A quantum dot of six unit cubes in two layers

Layer 1:
· A ·
B C D

Layer 2:
· E ·
F · ·

Layers are stacked along z, with x to the right and y up the page. Bound the lowest eigenvalue λ of the continuum −∇² in the union of A to F, with ψ = 0 on its surface. Which shared faces matter most to the lower bound?

Bounds are rounded outwards (lower ones down, upper ones up). Gaps and losses come from the printed bounds.

Enlarging the dot lowers λ, so the enclosing 3×2×2 box gives λ ≥ π²(1/9 + 1/4 + 1/4) ≥ 6.031. The ball of the same volume 6, with a radius just under 1.1273, lies lower too (Faber–Krahn), so λ ≥ π²/1.1273² ≥ 7.766. Along a wall-to-wall chord of length ℓ, the kinetic energy is at least π²/ℓ² per unit probability. Summed over the axis-parallel chords through a point, 1/ℓ² is 1/9 + 1/4 + 1 = 49/36 in B and C; 1/4 + 1/4 + 1 = 3/2 in A; 1/9 + 1 + 1 = 19/9 in D; 1/4 + 1 + 1 = 9/4 in E and F. So λ ≥ 49π²/36 ≥ 13.43.

A plane section, which costs at least its own lowest level (certified separately), can replace two of the chords. Each cube then pays for its section and for the chord normal to it.

normal | sections and their lower bounds | a cheapest cube | λ ≥
x | ACE 9.58; BF 12.33; D 19.73 | C: 9.58 + π²/9 | 10.67
y | BCDF 9.35; AE 12.33 | C: 9.35 + π²/4 | 11.81
z | ABCD 8.10; E, F 19.73 | A: 8.10 + π²/4 | 10.56

The inscribed 3×1×1 box BCD gives λ ≤ 19π²/9 ≤ 20.84. A better trial state mixes the normalized ground states of four boxes, each extended by zero: u₁ on BCD (3×1×1, level 20.84), u₂ on AC (1×2×1, level 22.21), u₃ on AE (1×1×2, level 22.21) and u₄ on BF (1×1×2, level 22.21). Where they overlap, (∫uᵢuⱼ, ∫∇uᵢ·∇uⱼ) is (0.429, 5.78) for u₁u₂; (0.214, 2.89) for u₁u₄; (0.360, 5.34) for u₂u₃. These are rounded to the safe side, and ψ = 10u₁ + 8u₂ + 3u₃ + 3u₄ has ∫ψ² ≥ 280.76 and ∫|∇ψ|² ≤ 5259.74, so λ ≤ 18.74.

Hersch's method gives each shared face its own number p, and adds p∫ψ² over that face to the energy on one side and −p∫ψ² on the other, which changes nothing in total. Each cube then separates into intervals with these Robin coefficients at their ends (∞ at walls), and λ is at least the lowest cube's level. The table gives each interval's two coefficients and its ground state, with rounded constants and coordinates measured within the cube, and adds up the exact levels, each rounded down.

cube | x ends: ground state | y | z | level ≥
A | (∞, ∞): sin(πx) | (−0.8, ∞): sin(0.759(1−y)) | (∞, 2): sin(2.29z) | 9.86 + 0.57 + 5.23 = 15.66
B | (∞, −0.8): sin(0.759x) | (∞, ∞): sin(πy) | (∞, 2): sin(2.29z) | 0.57 + 9.86 + 5.23 = 15.66
C | (0.8, 2): cos(1.45x − 0.50) | (∞, 0.8): sin(1.96y) | (∞, ∞): sin(πz) | 2.09 + 3.83 + 9.86 = 15.78
D | (−2, ∞): sinh(1.92(1−x)) | (∞, ∞): sin(πy) | (∞, ∞): sin(πz) | −3.67 + 9.86 + 9.86 = 16.05
E | (∞, ∞): sin(πx) | (∞, ∞): sin(πy) | (−2, ∞): sinh(1.92(1−z)) | 9.86 + 9.86 − 3.67 = 16.05
F | (∞, ∞): sin(πx) | (∞, ∞): sin(πy) | (−2, ∞): sinh(1.92(1−z)) | 9.86 + 9.86 − 3.67 = 16.05

Hence λ ≥ 15.66, set by A and B, which beats the planes' 11.81. Subdividing tightens this. Each row below uses the optimal p on its grid for the lower bound, and Rayleigh–Ritz with piecewise triquadratic functions for the upper one. Graded parts grow as 1:3:5 from both ends.

parts per side | numbers p | functions | lower | upper | gap/upper | time
1 | 5 | 11 | 15.78 | 17.64 | 11% | 10 ms
2 equal | 92 | 207 | 16.14 | 17.36 | 7.0% | 30 ms
4 equal | 944 | 2303 | 16.64 | 17.20 | 3.3% | 0.1 s
4 graded | 944 | 2303 | 16.79 | 17.17 | 2.2% | 0.1 s
6 graded | 3420 | 8591 | 16.95 | 17.14 | 1.1% | 0.8 s

The undivided cubes give 15.78 with optimal p. Here one face at a time is held at p = 0, a plain Neumann cut, and the others are re-optimized.

face | size of its best p | λ ≥ | loss
A–E | 2.06 | 14.83 | 0.95
A–C | 0.78 | 14.85 | 0.93
C–D | 2.06 | 14.95 | 0.83
B–F | 2.06 | 15.08 | 0.70
B–C | 0.78 | 15.22 | 0.56